Cutting a C₂₁H₁₅ anion with four hexagons into fragments: lower bounds in the Hubbard model

The neutral parent is C₂₁H₁₅, with the SMILES [CH2]C=C1C=C2C(=CC3=CC=CC4=CC=CC2=C43)C=C1C=C. Its 21 carbons, numbered in that order, have one π orbital each, and the 24 bonds are 1–2–…–17, 18–19–20–21, 3–19, 5–16, 6–18, 8–17 and 12–17. The Hamiltonian is H = −t Σ hᵢⱼ + U Σ nᵢ↑nᵢ↓, where hᵢⱼ = Σσ (c†ᵢσ cⱼσ + h.c.) hops along a bond. Here t = 1 and U = 6, so energies are in units of t.

We bound E₀, the lowest energy of this finite lattice model with 22 π electrons, using interacting pieces of at most six atoms.

Bounds are rounded outwards (lower ones down, upper ones up, after a tiny safety margin that can shift even round values). Gaps and percentages come from the printed numbers.

From above, the best determinant found, with Sᶻ = 1, gives −2.666 and a matrix-product state of bond dimension 300 gives E₀ ≤ −5.510, with a hopping energy of −19.1. For a lower bound, put xᵢ = nᵢ − 1 and qᵢ = xᵢ²/2. Since Σxᵢ = 1, the on-site terms equal 6Σqᵢ + 3, and any multiple μ(Σxᵢ − 1) can be subtracted. If H is cut into pieces, E₀ is at least the sum of their lowest eigenvalues, each taken over all electron numbers N and spins S (Anderson's bound).

Start with the bonds. Each term is shared equally among those of the 24 pieces that contain it. Here μ = 3, which leaves a constant of 6. Like pieces share a row.

piece | how many | N, S | energy ≥
−h₁₂ + 6q₁ + 3q₂ − 3x₁ − (3/2)x₂ | 2 | 3, 1/2 | −1.001
−h₂₃ + 3q₂ + 2q₃ − (3/2)x₂ − x₃ | 12 | 2, 0 | −1.125
−h₃,₁₉ + 2(q₃ + q₁₉) − (x₃ + x₁₉) | 6 | 2, 0 | −1.237
−h₉,₁₀ + 3(q₉ + q₁₀) − (3/2)(x₉ + x₁₀) | 4 | 2, 0 or 3, 1/2 | −1.001

So E₀ ≥ 6 − 2×1.001 − 12×1.125 − 6×1.237 − 4×1.001 = −20.928. The pieces' ground states disagree: ⟨q₂⟩ is 0.122 in {2, 3} but 0.250 in {1, 2} (the trial state has 0.065). Moving a little of a term to the piece where it contributes the higher energy raises the sum.

The next table tunes the shares, then adds a free-electron piece that spans the whole graph (its minimum is −Σ|one-electron levels|), and then lets overlapping pieces trade terms Sᵢ·Sⱼ, xᵢxⱼ and longer hops that cancel in the sum. Each entry has its own tuned μ. A piece that lies inside a larger one is dropped. A linking piece is a bond that those rings miss, with its neighbours if that makes at most six.

pieces | how many | atoms in each | equal | tuned | free piece | trades | gap/hopping energy | seconds
bonds | 24 | 2 | −20.76 | −20.52 | −15.98 | −15.98 | 55% | 3.3
stars (an atom and its neighbours) | 19 | 3–4 | −10.29 | −8.55 | −8.55 | −8.40 | 15% | 7.1
connected triples | 35 | 3 | −12.33 | −10.86 | −10.82 | −10.61 | 27% | 11
hexagons with linking pieces | 6 | 5–6 | −8.59 | −8.16 | −8.16 | −8.02 | 13% | 18
connected sets of four | 60 | 4 | −11.90 | −8.28 | −8.27 | −7.94 | 13% | 160
bonds with all their neighbours | 22 | 4–6 | −9.96 | −7.61 | −7.61 | −7.32 | 9.5% | 82

For the bonds with all their neighbours, the three steps remove 53%, 0% and 7% of the equal shares' gap. The connected sets of four end above the hexagons with linking pieces, although the latter have up to six atoms.

Here is a whole certificate on the hexagons with linking pieces, with the shares from the column “tuned” rounded. Here μ = 1.7, which leaves a constant of 4.7. A piece's slack is its mean in the trial state less its bound.

piece | copies | N, S | energy ≥ | slack
−(h₁₂ + h₂₃) − 0.3(h₃₄ + h₃,₁₉) + 6(q₁ + q₂) + 3.4q₃ + 0.6(q₄ + q₁₉) − 1.7(x₁ + x₂) − 0.9x₃ − 0.2(x₄ + x₁₉) | 1 | 6, 0 | −1.297 | 0.189
−0.7(h₃₄ + h₁₈,₁₉) − 0.4h₃,₁₉ − (h₄₅ + h₆,₁₈) − 0.6h₅₆ + 2(q₃ + q₁₉) + 5.4q₄ + 2.9q₅ + 3.3q₆ + 5.3q₁₈ − 0.6(x₃ + x₁₉) − 1.5(x₄ + x₁₈) − 0.8(x₅ + x₆) | 1 | 6, 0 | −2.487 | 0.583
−0.3(h₃,₁₉ + h₁₈,₁₉) − (h₁₉,₂₀ + h₂₀,₂₁) + 0.6q₃ + 0.7q₁₈ + 3.4q₁₉ + 6(q₂₀ + q₂₁) − 0.2(x₃ + x₁₈) − 0.9x₁₉ − 1.7(x₂₀ + x₂₁) | 1 | 6, 0 | −1.279 | 0.177
−0.4(h₅₆ + h₈,₁₇) − (h₅,₁₆ + h₆₇ + h₇₈) − 0.6h₁₆,₁₇ + 3.1q₅ + 2.7q₆ + 6q₇ + 2.9q₈ + 3.7q₁₆ + 1.9q₁₇ − 0.9(x₅ + x₆ + x₁₆) − 1.7x₇ − 0.7x₈ − 0.5x₁₇ | 1 | 7, 1/2 | −2.627 | 0.910
−(h₈₉ + h₉,₁₀ + h₁₀,₁₁ + h₁₁,₁₂) − 0.6h₈,₁₇ − 0.5h₁₂,₁₇ + 3.1q₈ + 6(q₉ + q₁₀ + q₁₁) + 3q₁₂ + 2.4q₁₇ − x₈ − 1.7(x₉ + x₁₀ + x₁₁) − 0.9x₁₂ − 0.7x₁₇ | 1 | 6, 0 | −2.624 | 0.425
−(h₁₂,₁₃ + h₁₃,₁₄ + h₁₄,₁₅ + h₁₅,₁₆) − 0.5h₁₂,₁₇ − 0.4h₁₆,₁₇ + 3q₁₂ + 6(q₁₃ + q₁₄ + q₁₅) + 2.3q₁₆ + 1.7q₁₇ − 0.8(x₁₂ + x₁₆) − 1.7(x₁₃ + x₁₄ + x₁₅) − 0.5x₁₇ | 1 | 6, 0 | −2.603 | 0.422

So E₀ ≥ 4.7 − 1.297 − 2.487 − 1.279 − 2.627 − 2.624 − 2.603 = −8.217. The slacks add up to 2.706, which is this certificate's gap up to rounding, and 34% of that lies in the piece on {5, 6, 7, 8, 16, 17}. The best entry in the table of all the cuts gives −7.32 ≤ E₀ ≤ −5.510.